40 spin-polarized electrons on Haldane's sphere at 2l = 50 with V₁ repulsion

N = 40 spin-polarized electrons share the 51 orbitals of one Landau level on a sphere, a finite shell with l = 25. That is the value 2l = (5/4) N of the conjugate Laughlin ν = 4/5 state. With n_m the number of pairs of angular momentum 2l − m (m odd), and Haldane's pseudopotentials V_m as coefficients,
H = n₁.
Bound the ground-state energy E.

Bounds are rounded outwards (lower ones down, upper ones up), and the certificate's constant down. Gaps come from the printed numbers.

The 25 numbers n_m ≥ 0 sum to 780. Spread evenly over the pair states they give 60.56, the mean energy of all 4.8×10¹⁰ states. The occupations 111001111111111111000011111111111111100001111111110 of the L_z orbitals give E ≤ 57.11. An unrestricted determinant (2 s) gives E ≤ 56.41. Gaps to the best upper bound are given as shares of the 4.15 gained below that mean.

Minimizing ⟨H⟩ over mean n_m, under conditions that every state obeys, bounds E from below. The rank-k density multipole has the square G_k = 40 + 2 Σ R_k(m) n_m ≥ 0, where the 6j symbol in R_k(m) = 51(−1)^m{25 25 50−m; 25 25 k} makes it a polynomial in x = (50 − m)(51 − m)/1300 − 1: R₁ = x, R₂ = (3900 x² + 3 x − 1300)/2597. The eleven holes form h_m = n_m − (29/51) w_m ≥ 0 pairs in a channel of w_m states, so n₁ ≥ 957/17, n₃ ≥ 2755/51, n₅ ≥ 2639/51 and so on.
The G_k with k ≤ 5 leave the bound at the trivial 0.
With G₁, …, G₆ alone, the minimum 19.69 has n₁ ≈ 19.69, n₃ ≈ 165.82, n₁₁ ≈ 102.40, n₁₃ ≈ 196.08, n₂₇ ≈ 169.23, n₂₉ ≈ 79.46 and n₄₉ ≈ 47.32, where R₆ ≈ −0.298, −0.269, −0.069, −0.266, 0.232, 0.057, 0.968 and G₁ = G₂ = G₃ = G₄ = G₅ = G₆ = 0. Dually, with rounded multipliers, every V_m ≥ 0.0951 + 0.3440 R₁ + 0.5369 R₂ + 0.6418 R₃ + 0.5851 R₄ + 0.4241 R₅ + 0.1943 R₆, and Σ R_k n_m ≥ −20, so E ≥ 780·0.0951 − 20·2.7262 ≥ 19.65.
With G₁, …, G₈ alone, the minimum 38.75 has n₁ ≈ 38.75, n₃ ≈ 116.51, n₉ ≈ 182.08, n₁₁ ≈ 30.23, n₁₉ ≈ 182.51, n₂₁ ≈ 41.95, n₃₁ ≈ 42.98, n₃₃ ≈ 116.27 and n₄₉ ≈ 28.72, where R₈ ≈ −0.455, 0.205, −0.280, −0.066, −0.110, −0.269, 0.304, 0.155, 0.945 and G₁ = G₂ = G₃ = G₄ = G₅ = G₆ = G₇ = G₈ = 0. Dually, again with rounded multipliers, every V_m ≥ 0.1351 + 0.3917 R₁ + 0.5836 R₂ + 0.6760 R₃ + 0.6419 R₄ + 0.5097 R₅ + 0.3267 R₆ + 0.1574 R₇ + 0.0478 R₈, so E ≥ 780·0.1351 − 20·3.3348 ≥ 38.68.
With G₁, …, G₁₀ alone, the minimum 40.48 has n₁ ≈ 40.48, n₃ ≈ 109.75, n₇ ≈ 26.88, n₉ ≈ 165.22, n₁₇ ≈ 149.86, n₁₉ ≈ 53.06, n₂₇ ≈ 46.61, n₂₉ ≈ 112.35, n₃₉ ≈ 14.77 and n₄₁ ≈ 61.01, where R₉ ≈ −0.441, 0.324, −0.283, −0.042, −0.247, −0.217, 0.141, −0.097, 0.363, 0.400 and G₁ = G₂ = G₃ = G₄ = G₅ = G₆ = G₇ = G₈ = G₉ = 0.
Each row gives the bound, and the multipole that its minimum violates most, both from unrounded n_m.
conditions | E ≥ | gap | worst multipole | time
G_k, k ≤ 5 | 0.00 | 1359% | G₆ = −401 | 5 ms
G_k, k ≤ 6 | 19.69 | 885% | G₇ = −361 | 7 ms
G_k, k ≤ 8 | 38.75 | 426% | G₁₉ = −183 | 10 ms
G_k, k ≤ 10 | 40.48 | 384% | G₁₃ = −167 | 20 ms
G_k, k ≤ 12 | 40.53 | 383% | G₁₃ = −223 | 20 ms
G_k, k ≤ 16 | 42.41 | 337% | G₁₇ = −192 | 50 ms
G_k, k ≤ 20 | 44.53 | 286% | G₂₁ = −100 | 0.2 s
G_k, k ≤ 28 | 45.69 | 258% | G₃₄ = −30 | 0.3 s
G_k, k ≤ 50 | 45.81 | 255% | all ≥ 0 | 0.7 s
all G_k, holes | 56.29 | 2.9% | all ≥ 0 | 8 s

A rounded certificate for the full linear program subtracts
h₁
from H, leaving the constant 56.29411 and pair energies ≥ 0.00000. So E ≥ 0 + 56.29411 ≥ 56.29. The best trial state's excess of 0.12 over that sits, by unrounded values, in h₁ (100%).

For cubic O, O†O + OO† has no three-body part, so it constrains the n_m too. Its positivity for O = a†a†a† (T1: 71 blocks up to 9×9, 0.3 s) leaves the bound as it is. Adding O = a†a†a (T2: 75 blocks up to 25×25, 1 s) leaves the bound as it is. In all, 56.29 ≤ E ≤ 56.41.

The mean n_m for m ≤ 19 at each optimum, and the structure factor from all the unrounded n_m (uncertified):
m | x | spread evenly | linear program | best trial
1 | 0.88 | 60.56 | 56.29 | 56.41
3 | 0.74 | 58.12 | 61.23 | 55.59
5 | 0.59 | 55.67 | 56.48 | 56.92
7 | 0.46 | 53.22 | 56.82 | 56.52
9 | 0.32 | 50.78 | 47.20 | 52.96
11 | 0.20 | 48.33 | 44.92 | 48.50
13 | 0.08 | 45.88 | 42.65 | 44.71
15 | −0.03 | 43.44 | 50.55 | 41.85
17 | −0.14 | 40.99 | 38.10 | 39.74
19 | −0.24 | 38.54 | 35.82 | 38.16
G_k/40 for k = 1, …, 12, linear program: 0, 0.30, 0.16, 0, 0, 0.58, 0, 0.70, 0.31, 0, 0.39, 0.61.
Best trial: 0.01, 0.03, 0.07, 0.11, 0.26, 0.61, 0.22, 0.22, 0.26, 0.27, 0.26, 0.30.

Adding ⟨H⟩ ≤ 56.41 and extremizing each quantity proves that every ground state has 54.01 ≤ ⟨n₃⟩ ≤ 69.25, 1.33 ≤ ⟨G₆⟩ ≤ 40.47 and G₁ ≤ 35.0. As L(L + 1) = 650 G₁, its angular momentum is L ≤ 150, out of a possible 220.